Building Bazley's bound for ¹A′, ³A′ and ³A″ in He₂H³⁺ (triangle with sides R and 3R/2 at 90°, R = 1.25 bohr)

Two electrons move in the continuum around fixed nuclei: He(1) is a distance R from H and He(2) is 3R/2 from it, at an angle of 90°, where R = 1.25. In atomic units Ĥ = h₁ + h₂ + 1/r₁₂, with h = −∇²/2 − 2/r_He(1) − 1/r_H − 2/r_He(2). Energies omit the nuclear repulsion, 2/1.25 + 2/1.875 + 4/2.253 ≈ 4.442. The point group is Cs, with He(1) at (1.06, 0, 0), H at (0.18, −0.88, 0) and He(2) at (−1.15, 0.44, 0). In each of the sectors ¹A′ (totally symmetric), ³A′ and ³A″ (transforming like z), the levels are E₀ ≤ E₁ ≤ …, with each multiplet counted once. Which configurations carry the lower bound on E₀?

Bounds are rounded outwards (lower ones down, upper ones up). Gaps and percentages come from the printed numbers.

The states of h below −0.97 are counted by the eigenvalues above 1 of its Birman–Schwinger kernel. Expanding that in 1518 Sturmians, with a bound on the rest, shows that eigenvalue number 14 is at most 0.979, so there are only 13: 9×a′ + 4×a″. Gaussian orbitals |i⟩ approximate those, and 9×a′ + 3×a″ more, marked °, allow for correlation. Bounds on their residuals prove h ≥ Σ eᵢ|i⟩⟨i| − 0.97(1 − P), where P projects on all 25. These are the main ones used below, with their radius about the centre of charge, their mean inverse distance from each kind of centre (which shows where they sit) and their e:

orbital | √⟨r²⟩ | ⟨1/r_He(1)⟩ | ⟨1/r_H⟩ | ⟨1/r_He(2)⟩ | e
1a′ | 1.20 | 1.64 | 0.93 | 0.70 | −3.833
2a′ | 1.42 | 0.81 | 0.60 | 1.77 | −3.367
3a′ | 1.53 | 0.85 | 1.23 | 0.59 | −2.297
1a″ | 1.83 | 0.62 | 0.62 | 0.54 | −1.905
4a′ | 1.9 | 0.73 | 0.57 | 0.70 | −1.753
5a′ | 2.6 | 0.57 | 0.47 | 0.43 | −1.540
2a″ | 2.4 | 0.50 | 0.46 | 0.54 | −1.355
7a′ | 3.0 | 0.43 | 0.37 | 0.53 | −1.309
4a″ | 3.7 | 0.35 | 0.35 | 0.32 | −0.998
10a′° | 2.4 | 0.71 | 0.53 | 0.97 | −0.885
12a′° | 2.3 | 0.81 | 0.63 | 0.86 | −0.707
16a′° | 2.6 | 0.76 | 0.48 | 1.14 | −0.473
7a″° | 2.8 | 0.64 | 0.61 | 0.55 | −0.353

Without repulsion a configuration has its bare energy, the sum of its e. A state with an electron outside P is only known to lie above −3.833 − 0.97 = −4.803, a ceiling on every bound from these orbitals. Bazley's projection restores part of the repulsion: by Cauchy–Schwarz, 1/r₁₂ is at least the operator that is (Q r₁₂ Q)⁻¹ on a set Q of configurations and 0 elsewhere, so that replacement lowers every level. A bound is set either by an eigenvalue of the matrix inside Q or by something left outside. Q starts from the lowest configuration. Each later step adds the lowest one outside if that holds the bound down, and otherwise the one that gains most at that step. The first few give a certificate: with their bare energies D on a diagonal and a rounded matrix M ≥ Q r₁₂ Q, completing squares in D + M⁻¹ − x leaves as many negative ones as there are eigenvalues below x. That is done with the exact M⁻¹ and shown rounded, without terms under 0.0005, and rounding M and x can leave it a little below the table's row for the same configurations. The conclusions use each table's last row, and not these short certificates.

¹A′ has 18·19/2 (a′⊗a′) + 7·8/2 (a″⊗a″) = 199 configurations. From above, 256 correlated Gaussians give −6.8745, which leaves 0.7915 to recover from bare (1a′)².

added to Q | its bare energy | bound set by | E₀ ≥ | recovered
(1a′)² | −3.833 − 3.833 = −7.666 | 1a′ 2a′ | −7.200 | 58.9%
1a′ 2a′ | −3.833 − 3.367 = −7.200 | Q's matrix | −6.958 | 89.5%
(2a′)² | −3.367 − 3.367 = −6.734 | Q's matrix | −6.946 | 91.0%
1a′ 5a′ | −3.833 − 1.540 = −5.373 | Q's matrix | −6.936 | 92.2%
1a′ 12a′° | −3.833 − 0.707 = −4.540 | Q's matrix | −6.929 | 93.1%
(3a′)² | −2.297 − 2.297 = −4.594 | Q's matrix | −6.925 | 93.6%
1a′ 4a′ | −3.833 − 1.753 = −5.586 | Q's matrix | −6.922 | 94.0%
all 199 |  | Q's matrix | −6.898 | 97.0%

For the first three, with x = −6.947:

rows of M | rows of M⁻¹, to four decimals | diagonal of D + M⁻¹ − x
1.361  −0.363  0.342 | 0.8116  0.1517  −0.1448 | 0.0926
−0.363  1.544  −0.417 | 0.1517  0.7294  0.1704 | 0.4764
0.342  −0.417  1.480 | −0.1448  0.1704  0.7572 | 0.9702

The quadratic form is about 0.970(v₃ − 0.149v₁ + 0.176v₂)² + 0.446(v₂ + 0.397v₁)² + 0.0007v₁². Outside Q nothing is below 1a′ 3a′ at −6.130, so E₀ ≥ −6.947, against the table's −6.946.

³A′ has 18·17/2 (a′⊗a′) + 7·6/2 (a″⊗a″) = 174 configurations. From above, 256 correlated Gaussians give −6.7104, which leaves 0.4896 to recover from bare 1a′ 2a′.

added to Q | its bare energy | bound set by | E₀ ≥ | recovered
1a′ 2a′ | −3.833 − 3.367 = −7.200 | Q's matrix | −6.751 | 91.7%
2a′ 4a′ | −3.367 − 1.753 = −5.120 | Q's matrix | −6.742 | 93.5%
2a′ 10a′° | −3.367 − 0.885 = −4.252 | Q's matrix | −6.739 | 94.2%
1a′ 7a′ | −3.833 − 1.309 = −5.142 | Q's matrix | −6.736 | 94.8%
1a′ 16a′° | −3.833 − 0.473 = −4.306 | Q's matrix | −6.733 | 95.4%
2a′ 3a′ | −3.367 − 2.297 = −5.664 | Q's matrix | −6.731 | 95.8%
2a′ 5a′ | −3.367 − 1.540 = −4.907 | Q's matrix | −6.729 | 96.2%
all 174 |  | Q's matrix | −6.721 | 97.8%

For the first three, with x = −6.743:

rows of M | rows of M⁻¹, to four decimals | diagonal of D + M⁻¹ − x
2.24  −0.36  −0.14 | 0.4621  0.0813  0.0413 | 0.0051
−0.36  2.28  −0.46 | 0.0813  0.4700  0.0921 | 2.0930
−0.14  −0.46  2.47 | 0.0413  0.0921  0.4244 | 2.9154

The quadratic form is about 2.915(v₃ + 0.014v₁ + 0.032v₂)² + 2.090(v₂ + 0.038v₁)² + 0.0014v₁². Outside Q nothing is below 1a′ 3a′ at −6.130, so E₀ ≥ −6.743, against the table's −6.739.

³A″ has 18·7 (a′⊗a″) = 126 configurations. From above, 256 correlated Gaussians give −5.2155, which leaves 0.5225 to recover from bare 1a′ 1a″.

added to Q | its bare energy | bound set by | E₀ ≥ | recovered
1a′ 1a″ | −3.833 − 1.905 = −5.738 | 2a′ 1a″ | −5.272 | 89.2%
2a′ 1a″ | −3.367 − 1.905 = −5.272 | Q's matrix | −5.264 | 90.7%
1a′ 4a″ | −3.833 − 0.998 = −4.831 | Q's matrix | −5.257 | 92.1%
1a″ 5a′ | −1.905 − 1.540 = −3.445 | Q's matrix | −5.252 | 93.0%
1a′ 7a″° | −3.833 − 0.353 = −4.186 | Q's matrix | −5.247 | 94.0%
2a′ 2a″ | −3.367 − 1.355 = −4.722 | Q's matrix | −5.243 | 94.7%
1a″ 12a′° | −1.905 − 0.707 = −2.612 | Q's matrix | −5.241 | 95.1%
all 126 |  | Q's matrix | −5.226 | 98.0%

For the first three, with x = −5.258:

rows of M | rows of M⁻¹, to four decimals | diagonal of D + M⁻¹ − x
2.11  −0.07  −0.43 | 0.4860  0.0153  0.0568 | 0.0060
−0.07  2.22  0.00 | 0.0153  0.4509  0.0018 | 0.4369
−0.43  0.00  3.68 | 0.0568  0.0018  0.2784 | 0.7054

The quadratic form is about 0.705(v₃ + 0.081v₁ + 0.003v₂)² + 0.437(v₂ + 0.035v₁)² + 0.0009v₁². Outside Q nothing is below 1a′ 2a″ at −5.188, so E₀ ≥ −5.258, against the table's −5.257.

Taking out of the full Q every configuration with an orbital of one symmetry lowers the bounds by:

orbitals | ¹A′ | ³A′ | ³A″
a′ | 0.768 (to bare (1a′)²) | 0.479 (to bare 1a′ 2a′) | 0.512 (to bare 1a′ 1a″)
a″ | 0.005 | 0.001 | 0.512 (to bare 1a′ 1a″)

The full bounds took 17 s. In the vector that attains each (uncertified), the slack comes from the projected repulsion and from replacing h by e. Those two parts reach from the unrounded bound up to that vector's own true energy, and so need not add up to the gap to the Gaussians' upper bound. That gap is also given relative to the ionization energy (the ion's ground energy, from a separate trial function, less this level's upper bound: −3.830 + 6.874 = 3.044 for ¹A′, −3.830 + 6.710 = 2.880 for ³A′, −3.830 + 5.215 = 1.385 for ³A″).

sector | leading weights | true − projected repulsion | ⟨h₁ + h₂⟩ − bare | gap
¹A′ | (1a′)² 0.770, 1a′ 2a′ 0.171, (2a′)² 0.051 | 0.6433 − 0.6237 = 0.0196 | 0.0071 | 0.0235 (0.77%)
³A′ | 1a′ 2a′ 0.995, 2a′ 4a′ 0.0016, 2a′ 3a′ 0.00074 | 0.4728 − 0.4702 = 0.0026 | 0.0078 | 0.0106 (0.37%)
³A″ | 1a′ 1a″ 0.968, 1a′ 4a″ 0.011, 1a′ 2a″ 0.0099 | 0.4903 − 0.4833 = 0.0070 | 0.0053 | 0.0105 (0.76%)